Heisenberg triangular-lattice fragment of seven spins with a mode that reaches one spin

With Pauli matrices X, Y, Z, and no cut-off on the quanta, whose energy is the unit,
H = h + a†a + gV(a + a†), g = 1.5,
h = X₁ + X₂ + X₃ + X₄ + X₅ + X₆ + X₇ + 0.25(X₁X₂ + Y₁Y₂ + Z₁Z₂ + X₂X₃ + Y₂Y₃ + Z₂Z₃ + X₂X₄ + Y₂Y₄ + Z₂Z₄ + X₂X₇ + Y₂Y₇ + Z₂Z₇ + X₃X₄ + Y₃Y₄ + Z₃Z₄ + X₄X₅ + Y₄Y₅ + Z₄Z₅ + X₄X₇ + Y₄Y₇ + Z₄Z₇ + X₅X₆ + Y₅Y₆ + Z₅Z₆),
V = Z₅.
Enclose the lowest energy E.

Bounds are rounded outwards (lower ones down, upper ones up). Gaps come from the printed numbers.

h has the lowest level −5.642. With |A|² = A†A, dropping |a + gV|² leaves h − 2.25V² ≥ −7.892, where
V² = 1.
The bound ignores the commutators
C = [h, V] = −2iY₅ − 0.5i(X₄Y₅ − Y₄X₅ − X₅Y₆ + Y₅X₆),
D = [V, C] = −4X₅ − X₄X₅ − Y₄Y₅ − X₅X₆ − Y₅Y₆,
C†C = 5 + 2(X₄ + X₆) − 0.5(Z₄Z₅ − X₄X₆ − Y₄Y₆ + Z₅Z₆).

Eigenstates have ⟨[H, Va]⟩ = ⟨(C − V)a − gV²⟩ = 0. Adding cg times this and its adjoint turns the square into |a + g(1 − c)V − gcC|², and leaves h − g²[(1 + c²)V² − c(1 − c)D + c²C†C]. Its lowest level, a lower bound on E for any c, is at least −7.707 at c = 0.03, −7.615 at 0.05, −7.473 at 0.1, −7.548 at 0.15 and −7.855 at 0.2 (near the best of eleven values tried, 70 ms in all). For c = 0.1 the operator is
h − 2.2725V² + 0.2025D − 0.0225C†C = −2.385 + X₁ + X₂ + X₃ + X₇ + 0.955(X₄ + X₆) + 0.19X₅ + 0.25(X₁X₂ + Y₁Y₂ + Z₁Z₂ + X₂X₃ + Y₂Y₃ + Z₂Z₃ + X₂X₄ + Y₂Y₄ + Z₂Z₄ + X₂X₇ + Y₂Y₇ + Z₂Z₇ + X₃X₄ + Y₃Y₄ + Z₃Z₄ + X₄X₇ + Y₄Y₇ + Z₄Z₇) + 0.0475(X₄X₅ + Y₄Y₅ + X₅X₆ + Y₅Y₆) + 0.26125(Z₄Z₅ + Z₅Z₆) − 0.01125(X₄X₆ + Y₄Y₆).

The adiabatic bound works with the coordinate q = (a + a†)/2 instead. The zero-point energy of an oscillator of frequency κ gives a†a ≥ (1 − κ²)q² − (1 − κ)/2, and what is left can be minimized at each q. The lowest level of h + 3qV is concave in q, so it lies above its chords, and its slope is at most 3 in size. At q = 0, ±0.25, …, ±1.75 it is at least −5.642, −6.038, −6.709, −7.425, −8.155, −8.893, −9.634, −10.377. With κ = 0.1 the worst piece is −5.188 − 2.964q + 0.99q² − 0.45, at q ≈ 1.497, so E ≥ −7.857. A finer and wider grid gives −7.856 at κ = 0.1, and a coherent state at q = 1.5 gives E ≤ −7.383.

Ritz gives −6.401 with 1 quantum, −6.832 with 2, −7.250 with 4 and −7.3905 with 8. From below, E ≥ x if every 128×128 pivot Fₙ = h + n − x − (n + 1)g²VFₙ₊₁⁻¹V is positive, where a completed square shows Fₙ ≥ n/2 for large n. With that and Ritz at 26 quanta, E is in [−7.3928891, −7.3928890] (0.7 s). Relative to the shift from h's level (≈ 1.75) the gaps are 29% (square), 4.6% (commutator) and 26% (adiabatic).

uncertified means | h | D | C†C
lowest level at c = 0 | −5.64 | 3.18 | 3.27
at c = 0.1 | −5.49 | 1.69 | 2.20
Ritz state, with ⟨a†a⟩ ≈ 2.2 | −5.19 | 0.49 | 2.24

As g varies, with the lower bounds on the left:
g | square | commutator (c) | adiabatic (κ) | E | coherent state
0.375 | −5.783 | −5.736 (0.2) | −5.780 (0.75) | [−5.706, −5.705] | −5.641
0.75 | −6.205 | −6.031 (0.2) | −6.194 (0.4) | [−5.939, −5.938] | −5.807
1.125 | −6.908 | −6.581 (0.2) | −6.883 (0.2) | [−6.477, −6.476] | −6.432
1.5 | −7.892 | −7.473 (0.1) | −7.856 (0.1) | [−7.393, −7.392] | −7.383
2.25 | −10.705 | −10.196 (0.05) | −10.656 (0.05) | [−10.170, −10.169] | −10.166
3 | −14.642 | −14.123 (0.03) | −14.593 (0.05) | [−14.096, −14.095] | −14.095